Completing the square for He₂H⁴⁺ as a bent triatomic

Nuclei 1–3, of charges 2, 2, 1, are fixed in the xy plane with R₁₂ = 1.5, R₂₃ = 2.25 and an angle of 75° at 2, which the x axis bisects. An electron in ℝ³, at distances r₁, r₂, r₃ from them, has H = −½Δ − 2/r₁ − 2/r₂ − 1/r₃ in atomic units. We bound its ground energy E from below by an inequality that holds point by point.

Bounds are rounded outwards (lower ones down, upper ones up), and the proved floor on W also leaves a small margin. Gaps, and the percentages of them closed, come from the printed numbers.

For any real vector field F, ‖∇ψ + Fψ‖² ≥ 0 shows that E is at least the infimum of W = V + ½div F − ½|F|², V being H's potential. With unit vectors uᵢ pointing away from the nuclei, div uᵢ = 2/rᵢ. So F = 2u₁ + 2u₂ + u₃ cancels V exactly, but reaches |F| = 5 far away and proves only E ≥ −12.5.

The point group is Cs, and no two sites are equivalent. The distances are
site | to 1 | to 2 | to 3
1 | 0 | 1.5 | 2.36
2 | 1.5 | 0 | 2.25
3 | 2.36 | 2.25 | 0

Keep those cusps but let F = Σ fᵢuᵢ weaken with tᵢ = rᵢ/(rᵢ + 1.5). Then V + ½div F = Σ [(fᵢ − Zᵢ)/rᵢ + ½uᵢ·∇fᵢ], Zᵢ being the charges. Tuning the coefficients, and then searching among round ones nearby, gives
f₁ = 2 − 3t₁ − 3t₁² + 4t₁t₂ + 1.5t₁t₃,
f₂ = 2 − 3t₂ − 3.5t₂² + 4t₂t₁ + 2t₂t₃,
f₃ = 1 − 1.5t₃.
Far away every t is 1, so Σ fᵢ = 1.5 + 1.5 + (−0.5) = 2.5 and W = −3.125. At some nearer points, in floating point, with W from the two rounded columns before it:
point | all tᵢ | all fᵢ | V + ½div F | ½F² | W
centroid | 0.42 0.40 0.49 | 1.20 1.30 0.26 | −2.905 | 1.094 | −3.999
midway 1–2 | 0.33 0.33 0.59 | 1.41 1.45 0.11 | −3.237 | 0.008 | −3.245
midway 2–3 | 0.52 0.43 0.43 | 0.85 1.33 0.36 | −2.627 | 1.215 | −3.842
midway 1–3 | 0.44 0.50 0.44 | 1.27 0.94 0.34 | −2.639 | 1.225 | −3.864
1.5 beyond 1, seen from the centroid | 0.50 0.65 0.72 | 1.59 0.80 −0.07 | −1.063 | 2.605 | −3.668
At a nucleus W stays finite, but can depend on the direction of approach: −4.18 ± 0.20 at 1, −3.92 ± 0.29 at 2 and −3.99 ± 0.21 at 3. The lowest value that a search finds is −4.460, at the distances 0.37, 1.6, 2.5 from the nuclei. Points prove nothing between them, so interval arithmetic covers space, up to symmetry, with about 30000 boxes, and proves W ≥ −4.47 in all of them and beyond. Hence E ≥ −4.47.

W is concave in the coefficients, so tuning them is a convex problem. The proved floors below come from unrounded coefficients, tuned with a penalty on their size and a margin far away to spare boxes; the last column is the optimum without those, on sample points and uncertified. If ten million boxes give no proof, the penalty is raised, and the table counts only the last try. Gaps are measured from the top of −4.100 ≤ E ≤ −4.082, which 13 Sturmian shells give in 1.7 s.
terms in fᵢ | coefficients | E ≥ | gap/(−E) | boxes | time | optimum
tᵢ | 3 | −7.85 | 92% | 2000 | 0.2 s | −7.81
up to tᵢ² | 6 | −6.3 | 54% | 7000 | 0.2 s | −6.20
up to tᵢ⁴ | 12 | −4.86 | 19% | 60000 | 0.3 s | −4.81
up to tᵢ², tᵢtⱼ | 12 | −4.41 | 8.0% | 40000 | 0.5 s | −4.39
up to tᵢ³, tᵢtⱼ | 15 | −4.38 | 7.3% | 70000 | 0.7 s | −4.36
up to tᵢ⁴, tᵢtⱼ, tᵢ²tⱼ, tᵢtⱼ² | 30 | −4.16 | 1.9% | 1000000 | 2.7 s | −4.158

From the optimum −6.20, two more powers of tᵢ close 66% of the gap, and the products tᵢtⱼ instead close 85%. Leaving out one product lowers the optimum −4.39 to −5.05 for t₁t₂ (1.5 apart), but widens the fourth row's optimal gap by under a fifth for t₁t₃ (2.36 apart) or t₂t₃ (2.25 apart).